Certifying the spin gap of a seven-site cluster with 13 bonds in the attractive Hubbard model

The seven sites have one orbital each, and the 13 bonds are 1–2–…–7, 1–7, 2–4, 2–6, 2–7, 3–6, 3–7 and 4–7. The Hamiltonian is H = −Σ tᵢⱼhᵢⱼ + U Σ nᵢ↑nᵢ↓, where hᵢⱼ = Σσ (c†ᵢσ cⱼσ + h.c.) hops along a bond. The hopping tᵢⱼ is 0.5 on 3–4 and 3–6, and 1 on the other bonds, with U = −2.

For six electrons in this finite lattice model, E(S) is the lowest energy with total spin S. Which spin lies lowest, and by how much?

Bounds are rounded outwards (lower ones down, upper ones up). Gaps and percentages come from the rounded numbers.

The one-electron levels are −3.742, −0.852, 0 (twice), 1, 1.159 and 2.435, so six free electrons leave an open shell, with two in the two orbitals at 0. Lieb's theorem for attraction gives a singlet ground state, but not the size of the gap.

S | multiplets | free electrons | E(S) ≤ (numerical eigenvector)
0 | 490 | −9.19 | −12.821
1 | 588 | −9.19 | −11.800
2 | 140 | −7.34 | −8.913
3 | 7 | −2.44 | −2.435

The trial states suggest Δ = E(1) − E(0) ≈ 1.021, but a positive lower bound on Δ needs a lower bound on E(1) above −12.821. We minimize ⟨H⟩ over moments for which ⟨A†B⟩ is a positive semidefinite matrix, and verify the dual solution in interval arithmetic. The sector enters as ⟨A†Z⟩ = 0 for Z = Σnᵢ − 6 and the total Sᶻ − S and S⁺, which annihilate a multiplet's top state. Moments are averaged over the four permutations of the sites that preserve H. Rung 0 draws A and B from 1, cᵢσ, nᵢ, nᵢ↑nᵢ↓, cᵢ↑cᵢ↓ and the spins Sᵢ, and each later rung adds a family, all together with adjoints, spin-rotated images and i ↔ j.

rung | added | moments | seconds | E(0) ≥ | E(1) ≥ | Δ ≥ | Δ ≤
0 | – | 92 and 165 | 0.1 | −15.189 | −13.189 | −0.368 | 3.389
1 | nᵢ↓cᵢ↑ on the 7 sites | 126 and 233 | 0.09 | −13.252 | −11.972 | 0.849 | 1.452
2 | c†ⱼ↓cᵢ↑cᵢ↓ on the 13 bonds | 299 and 573 | 0.3 | −13.202 | −11.900 | 0.921 | 1.402
3 | nᵢcⱼ↑ on the 13 bonds | 524 and 1003 | 1.0 | −12.954 | −11.842 | 0.979 | 1.154
4 | c†c and cc on all 21 pairs (the D, Q and G conditions) | 689 and 1469 | 3.4 | −12.858 | −11.810 | 1.011 | 1.058
5 | c†ₖ↓cᵢ↑cᵢ↓ on the 7 pairs i, k two bonds apart | 849 and 1792 | 4.7 | −12.849 | −11.807 | 1.014 | 1.049
6 | nᵢcₖ↑ on the 7 pairs i, k two bonds apart | 960 and 2021 | 6.7 | −12.838 | −11.805 | 1.016 | 1.038
7 | Sᶻᵢcⱼ↑ + S⁻ᵢcⱼ↓ on the 13 bonds | 1303 and 2814 | 16 | −12.833 | −11.802 | 1.019 | 1.033

Rung 1 is the first to prove Δ > 0, and the last bracket is 1.4% as wide as the expected gap. For the other spins, rung 0 without the condition on S⁺ gives E(S) ≥ −9.336 for all S ≥ 2. So the ground state is a singlet, and these bounds put every other spin at least 1.019 higher. Here the sectors are small enough for verified Cholesky factorizations of H − E. With the numerical eigenvectors they give −12.8213 ≤ E(0) ≤ −12.8212 and −11.8003 ≤ E(1) ≤ −11.8002, so 1.0209 ≤ Δ ≤ 1.0211. The differences of each rung's two lower bounds, 1.280, 1.302, 1.112, 1.048, 1.042, 1.033 and 1.031 from rung 1 on, are only estimates. At rung 6, a rotation-invariant mixture with only ⟨S²⟩ ≥ 2 has 960 moments and gives E(1) ≥ −12.048, a loss of 0.243. Keeping Sᶻ = 1 but dropping the condition on S⁺ gives −11.805, with no loss at these digits.

Some uncertified moments at rung 7, beside the symmetry-averaged trial states', are:

moment | S = 0, optimum | S = 0, trial | S = 1, optimum | S = 1, trial
⟨Sᶻ₁⟩ | 0.000 | 0.000 | 0.194 | 0.194
⟨Sᶻ₂⟩ | 0.000 | 0.000 | 0.026 | 0.026
⟨Sᶻ₃⟩ | 0.000 | 0.000 | 0.164 | 0.163
⟨Sᶻ₄⟩ | 0.000 | 0.000 | 0.231 | 0.231
⟨Sᶻ₅⟩ | 0.000 | 0.000 | 0.130 | 0.130
⟨h₁₂⟩ | 0.802 | 0.801 | 0.849 | 0.850
⟨h₂₃⟩ | 0.805 | 0.809 | 0.780 | 0.781
⟨h₂₄⟩ | 0.517 | 0.517 | 0.508 | 0.508
⟨h₂₇⟩ | 1.072 | 1.074 | 1.059 | 1.060
⟨h₃₄⟩ | 0.433 | 0.434 | 0.458 | 0.458
⟨h₄₅⟩ | 0.998 | 0.999 | 1.045 | 1.046
electrons per orbital at −0.852 | 1.893 | 1.898 | 1.942 | 1.943
electrons per orbital at 0.000 | 0.987 | 0.986 | 0.996 | 0.996
electrons per orbital at 1.000 | 0.013 | 0.012 | 0.009 | 0.009
electrons per orbital at 1.159 | 0.108 | 0.107 | 0.057 | 0.057

For other values of U the first rungs give these lower bounds on Δ.

U | E(0) ≤ | E(1) ≤ | difference | rung 1 | rung 2 | rung 3 | rung 4 | rung 5 | rung 6
−8 | −27.206 | −21.982 | 5.224 | 4.440 | 4.714 | 5.028 | 5.121 | 5.151 | 5.171
1 | −8.141 | −8.138 | 0.003 | −0.061 | −0.046 | −0.021 | 0.000 | 0.001 | 0.001
2 | −7.281 | −7.284 | −0.003 | −0.261 | −0.209 | −0.113 | −0.015 | −0.014 | −0.012
4 | −6.042 | −6.086 | −0.044 | −0.744 | −0.658 | −0.403 | −0.097 | −0.095 | −0.091
8 | −4.774 | −4.843 | −0.069 | −1.213 | −1.086 | −0.697 | −0.226 | −0.219 | −0.202
16 | −3.846 | −3.890 | −0.044 | −1.337 | −1.237 | −0.766 | −0.292 | −0.278 | −0.246